Density-matrix conditions for s-indacene in the Hubbard model

The molecule is C₁₂H₈, with the SMILES C1=CC2=CC3=CC=CC3=CC2=C1. Its 12 carbons, numbered in that order, have one π orbital each, and the 14 bonds are 1–2–…–12, 1–12, 3–11 and 5–9. The Hamiltonian is H = −t Σ hᵢⱼ + U Σ nᵢ↑nᵢ↓, where hᵢⱼ = Σσ (c†ᵢσ cⱼσ + h.c.) hops along a bond. Here t = 1 and U = 2, so energies are in units of t.

We bound E₀, the lowest energy of this finite lattice model with 12 π electrons and any spin, by minimizing ⟨H⟩ under conditions that every two-electron density matrix obeys. The dual solutions are verified in interval arithmetic.

Bounds are rounded outwards (lower ones down, upper ones up, after a tiny safety margin that can shift even round values). Gaps, gains and their percentages come from the printed numbers.

The Hückel levels are −2.438, −2, −1.303, −1.139, −0.618 (twice), 0, 0.820, 1.618 (twice), 1.757 and 2.303, so 12 free electrons close a shell below a gap of 0.618. The best determinant found, which breaks spin symmetry with |n↑ − n↓| up to 0.32, gives E₀ ≤ −10.191 and a Lanczos vector of spin 0 over 853,776 determinants gives E₀ ≤ −10.940, a correlation energy of 0.749.

Averaged over spin rotations and the four permutations of the atoms that preserve H, the one- and two-electron density matrices have 1431 distinct entries, which fix ⟨H⟩ and are tied by ⟨Σnᵢ⟩ = 12 and ⟨c†c(Σnᵢ − 12)⟩ = 0. Condition D asks for ⟨A†A⟩ ≥ 0 for every combination A of products cc, which gives blocks of 78 singlet and 66 triplet pairs. Alone, it lets all 66 electron pairs take the ground state of two electrons with the one-body terms divided by 11. That energy is at least −0.4177 for a singlet and −0.4035 for a triplet, so E₀ ≥ 66×(−0.4177) = −27.5682. This puts 10.21 electrons in one orbital.

Q does the same for c†c†, and G for c†c less a constant, with 144 charge and 144 spin operators. T1 and T2 ask for ⟨A†A + AA†⟩ ≥ 0 with A made of ccc or of c†cc, in which three-electron terms cancel. Here their terms lie on at most two atoms or on one of the 20 connected triples. Symmetry splits the blocks further.

conditions | largest block | seconds | E₀ ≥ | gap/correlation energy
DQ | 25 | 3.2 | −12.849 | 255%
DG | 38 | 13 | −11.289 | 47%
DQG | 38 | 15 | −11.232 | 39%
DQG + T1 | 44 | 18 | −11.184 | 33%
DQG + T2 terms within a bond | 38 | 15 | −11.232 | 39%
DQG + T2 terms on any two atoms | 106 | 20 | −11.194 | 34%
DQG + T1 + T2 | 136 | 30 | −11.107 | 22%

The optima found violate the missing conditions by these lowest eigenvalues, for A with a unit vector of coefficients over distinct products of spin orbitals.

optimum | Q (singlet, triplet) | G (charge, spin) | T1 (spin ½, 3/2) | T2 (spin ½, 3/2)
D | −4.8, −4.8 | −18, −51 | −3.5, −2.3 | −20, −18
DQ | imposed | −0.39, −0.39 | −0.081, −0.029 | −0.41, −0.35
DG | −0.087, −0.0080 | imposed | −0.020, ≥ 0 | −0.023, −0.0091
DQG | imposed | imposed | −0.0071, ≥ 0 | −0.010, −0.0080
DQG + T1 | imposed | imposed | imposed | −0.0075, −0.0074

A most violated T2 operator at the DQG optimum has 32%, 64% and 4% of its weight on one, two and three atoms. Of the 0.125 that T1 and T2 gain together, T1 alone brings 38% and T2 within bonds 0%. Taking one block out of DQG lowers its unrounded bound by 0.304 for G's spin block, 0.095 for G's charge block, 0.054 for D's singlets, 0.046 for Q's singlets, 0.006 for D's triplets and 0.002 for Q's triplets. Some of the uncertified optimal moments compare with the symmetry-averaged trial state's as follows.

moment | DQ | DQG | all five | trial state
⟨n₁⟩ | 1.032 | 1.045 | 1.041 | 1.053
⟨n₂⟩ | 0.983 | 0.979 | 0.982 | 0.973
⟨n₃⟩ | 1.038 | 1.044 | 1.042 | 1.053
⟨n₄⟩ | 0.926 | 0.908 | 0.910 | 0.895
⟨n₁↑n₁↓⟩ | 0.105 | 0.188 | 0.193 | 0.209
⟨n₂↑n₂↓⟩ | 0.078 | 0.139 | 0.150 | 0.159
⟨n₃↑n₃↓⟩ | 0.110 | 0.195 | 0.205 | 0.226
⟨n₄↑n₄↓⟩ | 0.055 | 0.120 | 0.129 | 0.137
⟨h₁₂⟩ | 1.220 | 1.216 | 1.216 | 1.243
⟨h₂₃⟩ | 0.954 | 0.963 | 0.980 | 0.964
⟨h₃₄⟩ | 1.137 | 1.141 | 1.153 | 1.171
⟨h₃,₁₁⟩ | 0.873 | 0.926 | 0.919 | 0.945
⟨S₁·S₂⟩ | −0.551 | −0.255 | −0.247 | −0.238
⟨S₂·S₃⟩ | −0.342 | −0.157 | −0.157 | −0.130
⟨S₃·S₄⟩ | −0.476 | −0.205 | −0.204 | −0.193
⟨S₃·S₁₁⟩ | −0.294 | −0.137 | −0.128 | −0.119
natural occupation 5 | 1.892 | 1.875 | 1.830 | 1.934
natural occupation 6 | 1.883 | 1.793 | 1.805 | 1.847
natural occupation 7 | 0.155 | 0.265 | 0.301 | 0.170
natural occupation 8 | 0.070 | 0.088 | 0.077 | 0.066

As U varies, the first three rungs give these lower bounds.

U | best determinant | trial spin | E₀ ≤ | DQ | DG | DQG | last gap/correlation energy
−4 | −29.908 | 0 | −31.670 | −264.001 | −32.420 | −32.342 | 38%
1 | −13.196 | 0 | −13.384 | −14.138 | −13.470 | −13.456 | 38%
2 | −10.191 | 0 | −10.940 | −12.849 | −11.289 | −11.232 | 39%
4 | −5.823 | 0 | −7.382 | −11.200 | −8.350 | −8.234 | 55%
8 | −2.982 | 0 | −4.173 | −9.255 | −5.351 | −5.234 | 89%
16 | −1.497 | 0 | −2.171 | −7.138 | −3.042 | −2.972 | 119%